Inner projections for two particles on a sphere, with softened dipolar repulsion

Two spin-½ fermions on the surface of a sphere in ℝ³ have H = −½(∇₁² + ∇₂²) + V, with V = 5/(1 + r³) along the chord r, for unit radius. E is the second level of symmetry ¹S, whose states are functions of r alone.

Bounds are rounded outwards (lower ones down, upper ones up). Gaps come from the printed numbers.

Write the state as f(r) times the free state with orbital momenta 0 and 0. On f, H = K + V, and means ⟨…⟩ have the weight r on [0, 2]. Here Krᵏ = ¼k(k + 2) rᵏ − k² rᵏ⁻², so Kr² = −4 + 2r² and Kr³ = −9r + (15/4)r³. Its levels are 0, 2, 6, 12, … ⟨Krᵏ⟩ = 0 and ⟨r⟩ = 4/3 give ⟨r²⟩ = 2, ⟨r³⟩ = 16/5, ⟨r⁴⟩ = 16/3, ⟨r⁵⟩ = 64/7, ⟨r⁶⟩ = 16, ⟨r⁷⟩ = 256/9, ⟨r⁸⟩ = 256/5 and ⟨r⁹⟩ = 1024/11.

Schwarz's inequality gives V ≥ |g⟩⟨g|/⟨g²/V⟩ for any g. Choosing g = (K − ε)f makes this weaker repulsion solvable: it lifts as many of K's levels above ε as the quadratic form G = ⟨fg⟩ + ⟨g²/V⟩ has negative directions. Try f = 1 − (1/2)r², with Kf = 2 − r² and 1/V = (1 + r³)/5:
⟨f²⟩ = ⟨1 − r² + (1/4)r⁴⟩ = 1 − 2 + 4/3 = 1/3
⟨(1 + r³)f²⟩ = ⟨1 − r² + r³ + (1/4)r⁴ − r⁵ + (1/4)r⁷⟩ = 473/315.
So G = (473/1575)(ε − 2)² − (1/3)(ε − 2), negative from 2.000 to 3.110. Hence E ≥ 3.109.

At ε = 4.257, one of two levels must be lifted:
f = 1 + 0.928r² − 0.792r³
g = −7.969 + 7.128r − 2.094496r² + 0.401544r³
⟨fg⟩ ≈ ⟨−7.969 + 7.128r − 9.489728r² + 13.327776r³ − 7.5890683r⁴ + 2.0314737r⁵ − 0.31802285r⁶⟩ ≈ −1.78550
⟨g²/V⟩ ≈ ⟨12.700992 − 22.721213r + 16.838092r² + 5.4492036r³ − 20.698948r⁴ + 16.501679r⁵ − 7.2195411r⁶ + 2.022265r⁷ − 0.33641292r⁸ + 0.032247517r⁹⟩ ≈ 1.78494.
G ≈ −0.00056 < 0, so E ≥ 4.257. Bazley's projection on 2, 3, 4, 8 and 16 of K's eigenfunctions gives 3.938, 4.2850, 4.2909, 4.292170 and 4.292185810.

Building f from the first n of 1, r², r³, …, with Rayleigh–Ritz in the same, encloses E. Gaps are relative to V's shift of this level, about 2.29.
n | lower | upper | gap | time
3 | 4.257 | 4.301 | 1.9% | 10 ms
4 | 4.2876 | 4.2928 | 0.23% | 20 ms
6 | 4.29205 | 4.29220 | 0.0066% | 30 ms
8 | 4.2921848 | 4.2921859 | 4.8×10⁻⁵% | 40 ms
12 | 4.2921858164 | 4.2921858210 | 2.0×10⁻⁷% | 70 ms
So 4.2921858164 ≤ E ≤ 4.2921858210.